The Neumann gap of a polyomino of 26 squares

· · · · · · A · ·
· · · B · · C · ·
· D E F · · G · ·
· · H I J K L M N
O P Q R S T · · ·
· U · V W X · · ·
· Y · · Z · · · ·

With ∂ψ/∂n = 0 on the boundary of these 26 unit squares, the continuum −∇² has λ₁ = 0. Bound λ₂. Where does the comparison with a graph lose?

Bounds are rounded outwards (lower ones down, upper ones up). Widths come from the printed bounds.

Let m be the mean of ψ on a square. Over adjacent pairs, Σ(m − m′)² ≤ ∫|∇ψ|², and the variance within the squares is at most ∫|∇ψ|²/π². Adding the variances between and within them gives 1/λ₂ ≤ 1/a + 1/π², where a is the gap of the squares' graph Laplacian.

Dropping EH, HQ, JS, KT, VW and WX leaves a tree. Join every pair of squares by its path. By Cauchy–Schwarz, 26/a is at most the largest total length of the paths through one link.

link | smaller side | sizes | each side's summed distances to it | total length
IR | OPQRSTUVWXYZ | 12, 14 | 25, 39 | 12×14 + 14×25 + 12×39 = 986
IJ | ACGJKLMN | 8, 18 | 22, 46 | 8×18 + 18×22 + 8×46 = 908
JK | ACGKLMN | 7, 19 | 15, 64 | 7×19 + 19×15 + 7×64 = 866
KL | ACGLMN | 6, 20 | 9, 83 | 6×20 + 20×9 + 6×83 = 798
QR | OPQUY | 5, 21 | 8, 65 | 5×21 + 21×8 + 5×65 = 598
RS | STWXZ | 5, 21 | 6, 67 | 5×21 + 21×6 + 5×67 = 566
PQ | OPUY | 4, 22 | 4, 86 | 4×22 + 22×4 + 4×86 = 520
GL | ACG | 3, 23 | 3, 106 | 3×23 + 23×3 + 3×106 = 456
FI | BDEF | 4, 22 | 4, 68 | 4×22 + 22×4 + 4×68 = 448
CG | AC | 2, 24 | 1, 129 | 2×24 + 24×1 + 2×129 = 330
LM | MN | 2, 24 | 1, 109 | 2×24 + 24×1 + 2×109 = 290
PU | UY | 2, 24 | 1, 109 | 2×24 + 24×1 + 2×109 = 290
EF | DE | 2, 24 | 1, 91 | 2×24 + 24×1 + 2×91 = 254
ST | TX | 2, 24 | 1, 91 | 2×24 + 24×1 + 2×91 = 254
SW | WZ | 2, 24 | 1, 91 | 2×24 + 24×1 + 2×91 = 254
AC | A | 1, 25 | 0, 153 | 25 + 153 = 178
MN | N | 1, 25 | 0, 133 | 25 + 133 = 158
UY | Y | 1, 25 | 0, 133 | 25 + 133 = 158
DE | D | 1, 25 | 0, 115 | 25 + 115 = 140
TX | X | 1, 25 | 0, 115 | 25 + 115 = 140
WZ | Z | 1, 25 | 0, 115 | 25 + 115 = 140
OP | O | 1, 25 | 0, 111 | 25 + 111 = 136
BF | B | 1, 25 | 0, 93 | 25 + 93 = 118
RV | V | 1, 25 | 0, 77 | 25 + 77 = 102
HI | H | 1, 25 | 0, 75 | 25 + 75 = 100

So a ≥ 13/493 and λ₂ ≥ 0.0262. The full Laplacian has the diagonal (1, 1, 2, 1, 3, 3, 2, 3, 4, 3, 3, 3, 2, 1, 1, 3, 3, 4, 4, 3, 2, 2, 4, 2, 1, 1). With 0.0773 taken off it, the pivots are 0.923, 0.923, 0.839, 0.923, 1.84, 1.30, 0.731, 2.15, 2.21, 2.47, 2.52, 1.16, 1.06, −0.022, 0.923, 1.84, 1.74, 2.61, 3.93, 6.17, 1.13, 1.44, 2.81, 1.47, 0.0071, 0.055. Only N's is negative, so a > 0.0773 and λ₂ ≥ 0.0766. From above, try a bilinear ψ with these corner values:

  ·   ·   ·   ·   ·   ·  24  24   ·   ·
  ·   ·   ·  −8  −8   ·  23  23   ·   ·
  ·  −9  −8  −7  −7   ·  20  19   ·   ·
  ·  −9  −8  −7  −4   3  12  16  18  19
−14 −13 −10  −7  −3   2   7  15  18  19
−14 −14 −12  −5  −2   0   1   ·   ·   ·
  · −15 −15  −3  −2  −1   0   ·   ·   ·
  · −16 −16   ·  −2  −2   ·   ·   ·   ·

Summed from A to Z, ∫|∇ψ|² = (6 + 6 + 76 + 6 + 6 + 36 + 220 + 34 + 76 + 220 + 364 + 286 + 40 + 6 + 4 + 52 + 166 + 88 + 84 + 166 + 34 + 34 + 16 + 12 + 6 + 4)/6 = 1024/3, ∫ψ² = (19884 + 2028 + 16294 + 2604 + 2028 + 1422 + 10204 + 2320 + 1030 + 118 + 1474 + 5764 + 10120 + 12324 + 6808 + 5428 + 2680 + 694 + 60 + 304 + 7072 + 340 + 64 + 6 + 8652 + 112)/36 = 59917/18 and ∫ψ = −3/4. Without its mean, ψ gives λ₂ ≤ 0.103. On triangles of diameter h, Crouzeix–Raviart elements with Liu's correction, and conforming linear ones, give these lower and upper bounds:

h | edges | lower | upper | width/upper | time
1 | 177 | 0.083 | 0.104 | 20% | 10 ms
1/2 | 666 | 0.0891 | 0.0974 | 8.5% | 20 ms
1/4 | 2580 | 0.0915 | 0.0948 | 3.5% | 50 ms
1/8 | 10152 | 0.0925 | 0.0939 | 1.5% | 0.4 s (also bounding λ₃ to λ₆)

Test each step on an accurate normalized trial state, of energy 0.09315 (uncertified). Its Σ(m − m′)² is 0.0790, which is 85% of that energy. Its means carry 99.3% of the norm, and their Rayleigh quotient on the graph is 0.0796, against a ≈ 0.0774. The largest jumps in m are 0.13 at KL, 0.10 at JK, 0.077 at IJ and 0.074 at GL.